Lowest level of a polyomino of 15 squares with repulsive, free and hard walls

· · · A · ·
B C · D · ·
· E F G · ·
H I J K L M
· · · N O ·

In the union of these 15 unit squares, a particle has the energy ∫|∇ψ|² + ∮αψ², so that ∂ψ/∂n + αψ = 0 on the boundary. Here α = ∞ (hard, ψ = 0) along the top of BC; α = 0 (free, or Neumann) along the left of N and the bottom of NO; and α = 3 on every other wall. Bound the lowest eigenvalue λ, in the continuum. Where is the coarse lower bound's slack?

Bounds are rounded outwards (lower ones down, upper ones up). Gaps come from the printed bounds.

Along a straight run of squares, the energy per unit probability is at least the lowest level of an interval with the same length and end coefficients.

direction | runs | length | α at the ends | level ≥
along x | A, D | 1 | 3, 3 | 3.906
along x | BC | 2 | 3, 3 | 1.421
along x | EFG | 3 | 3, 3 | 0.741
along x | HIJKLM | 6 | 3, 3 | 0.222
along x | NO | 2 | 0, 3 | 0.455
along y | ADGKN | 5 | 0, 3 | 0.086
along y | B | 1 | 3, ∞ | 6.030
along y | CEI | 3 | 3, ∞ | 0.893
along y | FJ | 2 | 3, 3 | 1.421
along y | H, M | 1 | 3, 3 | 3.906
along y | LO | 2 | 0, 3 | 0.455

No square's two runs are cheaper than K's, so slicing gives λ ≥ 0.308.

From above, try a piecewise bilinear ψ with these corner values:

 ·  ·  ·  0  0  ·  ·
 0  0  0  0  0  ·  ·
 0  1  1  2  1  ·  ·
 0  1  4  7  4  2  0
 0  1  1  9 13  4  0
 ·  ·  · 20 16  5  ·

Summed over A to O, ∫|∇ψ|² = (0 + 4 + 6 + 16 + 36 + 124 + 124 + 6 + 36 + 208 + 232 + 412 + 64 + 358 + 628)/6 = 1127/3 and ∫ψ² = (0 + 4 + 12 + 28 + 126 + 502 + 502 + 12 + 126 + 1090 + 2554 + 1384 + 112 + 7732 + 3562)/36 = 8873/18. The integral of ψ² is 81 where α = 3. So λ ≤ 11136/8873 ≤ 1.256.

Hersch's method gives each shared edge its own number p, and adds p∫ψ² over that edge to the energy on one side and −p∫ψ² on the other, which changes nothing in total. Each square then separates into intervals with these Robin coefficients at their ends (α at walls), and λ is at least the lowest square's level. The table gives each interval's two coefficients and its ground state, with rounded constants and coordinates measured within the square, and adds up the exact levels, each rounded down.

square | x ends: ground state | y ends: ground state | level ≥
A | (3, 3): sin(1.98x + 0.58) | (−1.74, 3): sinh(1.71(1−y) + 0.65) | 3.906 − 2.921 = 0.985
B | (3, −2.25): sinh(2.24x + 0.97) | (3, ∞): sin(2.46(1−y)) | −5.030 + 6.030 = 1.000
C | (2.25, 3): sin(1.88(1−x) + 0.56) | (−1.74, ∞): sinh(1.61(1−y)) | 3.548 − 2.577 = 0.971
D | (3, 3): sin(1.98x + 0.58) | (−1.71, 1.74): sinh(1.71(1−y) + 2.4) | 3.906 − 2.921 = 0.985
E | (3, −0.77): sinh(0.214x + 0.072) | (−0.04, 1.74): sin(1.01(1−y) + 0.52) | −0.046 + 1.013 = 0.967
F | (0.77, −0.18): cos(0.613x − 0.90) | (−0.47, 3): sin(0.772(1−y) + 0.25) | 0.375 + 0.596 = 0.971
G | (0.18, 3): sin(1.30(1−x) + 0.41) | (−0.96, 1.71): sinh(0.848(1−y) + 0.54) | 1.689 − 0.720 = 0.969
H | (3, −1.74): sinh(1.71x + 0.65) | (3, 3): sin(1.98y + 0.58) | −2.921 + 3.906 = 0.985
I | (1.74, −0.88): sinh(0.725x + 0.44) | (3, 0.04): sin(1.22y + 0.39) | −0.526 + 1.483 = 0.957
J | (0.88, −1.03): cosh(1.05x + 1.2) | (3, 0.47): sin(1.44y + 0.45) | −1.109 + 2.071 = 0.962
K | (1.03, 0.55): cos(1.17x − 0.72) | (−0.71, 0.96): sinh(0.632(1−y) + 0.79) | 1.357 − 0.400 = 0.957
L | (−0.55, 1.74): sin(0.408(1−x) + 0.23) | (−0.36, 3): sin(0.899(1−y) + 0.29) | 0.166 + 0.807 = 0.973
M | (−1.74, 3): sinh(1.71(1−x) + 0.65) | (3, 3): sin(1.98y + 0.58) | −2.921 + 3.906 = 0.985
N | (0, 0.45): cos(0.624x) | (0, 0.71): cos(0.755y) | 0.389 + 0.569 = 0.958
O | (−0.45, 3): sin(0.797(1−x) + 0.26) | (0, 0.36): cos(0.566y) | 0.635 + 0.320 = 0.955

Hence λ ≥ 0.955, set by O. Subdividing tightens this. Each row below uses the optimal p on its grid for the lower bound, and Rayleigh–Ritz with piecewise biquadratic functions for the upper one. Graded parts grow as 1:3:5:… from both ends.

parts per side | numbers p | functions | lower | upper | gap/upper | time
1 | 17 | 82 | 0.960 | 1.061 | 9.5% | 10 ms
2 equal | 94 | 284 | 0.996 | 1.044 | 4.6% | 20 ms
4 graded | 428 | 1048 | 1.021 | 1.035 | 1.4% | 60 ms
8 graded | 1816 | 4016 | 1.0299 | 1.0335 | 0.35% | 0.2 s
16 graded | 7472 | 15712 | 1.03233 | 1.03326 | 0.090% | 0.9 s

With undivided squares, the best p makes all 15 levels equal, and their Lagrange multipliers act as probabilities. On the best trial state the 15 inequalities have a total slack of 1.03326 − 0.960 ≈ 0.073. The shares, uncertified, are:

square | multiplier | trial probability | slack
N | 47.3% | 46.6% | 21.7%
O | 18.1% | 18.9% | 1.1%
K | 15.6% | 15.6% | 19.9%
L | 7.6% | 7.5% | 3.2%
J | 4.3% | 4.5% | 43.6%
G | 2.5% | 2.7% | 4.6%
F | 2.6% | 2.2% | 0.5%
I | 0.6% | 0.6% | 0.3%
E | 0.6% | 0.6% | 0.5%
M | 0.6% | 0.5% | 3.5%
D | 0.1% | 0.2% | 0.5%
the other four together | 0.1% | 0.1% | 0.6%